Lower bounds from smaller clusters, for ⁷Li μ⁻ e⁻ e⁻

Four point charges move in continuous three-dimensional space, with H = Σ pᵢ²/2mᵢ + Σᵢ<ⱼ qᵢqⱼ/rᵢⱼ and ħ = 1. Particles 1 to 4 are ⁷Li, μ⁻, e⁻, e⁻, with charges +3, −1, −1, −1 and masses 12786, 206.77, 1, 1 in electron masses, so that energies are in hartree. Only Coulomb forces act, and nothing decays. E is the bottom of the spectrum, at zero total momentum, with identical particles symmetric in space. Labels such as 12 name groups of particles. Bound E by splitting H.

Bounds are rounded outwards (lower ones down, upper ones up), with each ν in the sums over pairs rounded down. Gaps, and percentages of them, come from the printed numbers.

If H is split into pieces, E is at least the sum of their ground energies. An attraction −g/r with kinetic energy νk²/2, where the momentum k is conjugate to the separation, has the ground energy −g²/(2ν). An isolated pair has ν = 1/mᵢ + 1/mⱼ:
attracting pairs | g | ν | energy alone
12 | 3 | 1/12786 + 1/206.77 | −915.7
13, 14 | 3 | 1/12786 + 1 | −4.500

Drop the repulsions (23, 24, 34) and divide each particle's kinetic energy equally among its attractions. Rounded down, the pairs get ν₁₂ = 0.004862; ν₁₃ = ν₁₄ = 1.000, so E ≥ −½[9/0.004862 + 2 × 9/1.000] ≥ −934.6. Better, particle 1 gives all to 12. Then ν₁₂ = 0.004914; ν₁₃ = ν₁₄ = 1, and E ≥ −½[9/0.004914 + 2 × 9/1] ≥ −924.8. Letting each k mix in the other particles' momenta was found to gain under 2%.

A triple can also keep part of a repulsion. Each takes a positive part of the kinetic form, which fixes its three ν (rounded here, with their shares of the isolated values; the rest of each is spent in triples that lack that pair). Its energy is at least inf (hφ)/φ for its Hamiltonian h and any φ > 0 (Barta). Here log φ is a polynomial of 255 terms in compactified distances, and Bernstein expansions verify the infimum. With optimized shares:
123 (and likewise 124): potential −1.5/r₁₂ − 1.773/r₁₃ + 1/r₂₃, with ν₁₂ = 0.002457 (50%), ν₁₃ = 0.432532 (43%), ν₂₃ = 0.433813 (43%). Its pair 12 alone would have −457.9, and the triple is above −459.41.
134: potential −1.227/r₁₃ − 1.227/r₁₄ + 1/r₃₄, with ν₁₃ = 0.5661 (57%), ν₁₄ = 0.5661 (57%), ν₃₄ = 1.0372 (52%). Its pair 13 alone would have −1.33, and the triple is above −1.58.
So E ≥ −2 × 459.41 − 1.58 ≥ −920.4.

From above, 200 correlated Gaussians give E ≤ −918.5, in ball arithmetic. Relative to that energy:
pieces | E ≥ | gap | seconds
pairs, equal shares | −934.6 | 1.8% | –
pairs, tuned shares | −924.8 | 0.69% | –
triples | −920.4 | 0.21% | 39
Thus −920.4 ≤ E ≤ −918.5, from the row for triples. Triples close 70% of the gap that pairs leave.

The rest is uncertified. The triples' own trial energies add up to −918.4, so all of their gap could come from bounding them, and not from the splitting. In the Gaussian state the repulsion is 3.38 (23, 24) and 0.946 (34), or 69% of the pairs' gap of 6.3.

The relaxations' optimal ⟨1/r⟩, beside the Gaussian state's:
pairs | coupling | triples' optimum | Gaussians
12 | −3 | 610 | 610
13, 14 | −3 | not resolved | 1.69
23, 24 | +1 | not resolved | 1.69
34 | +1 | not resolved | 0.946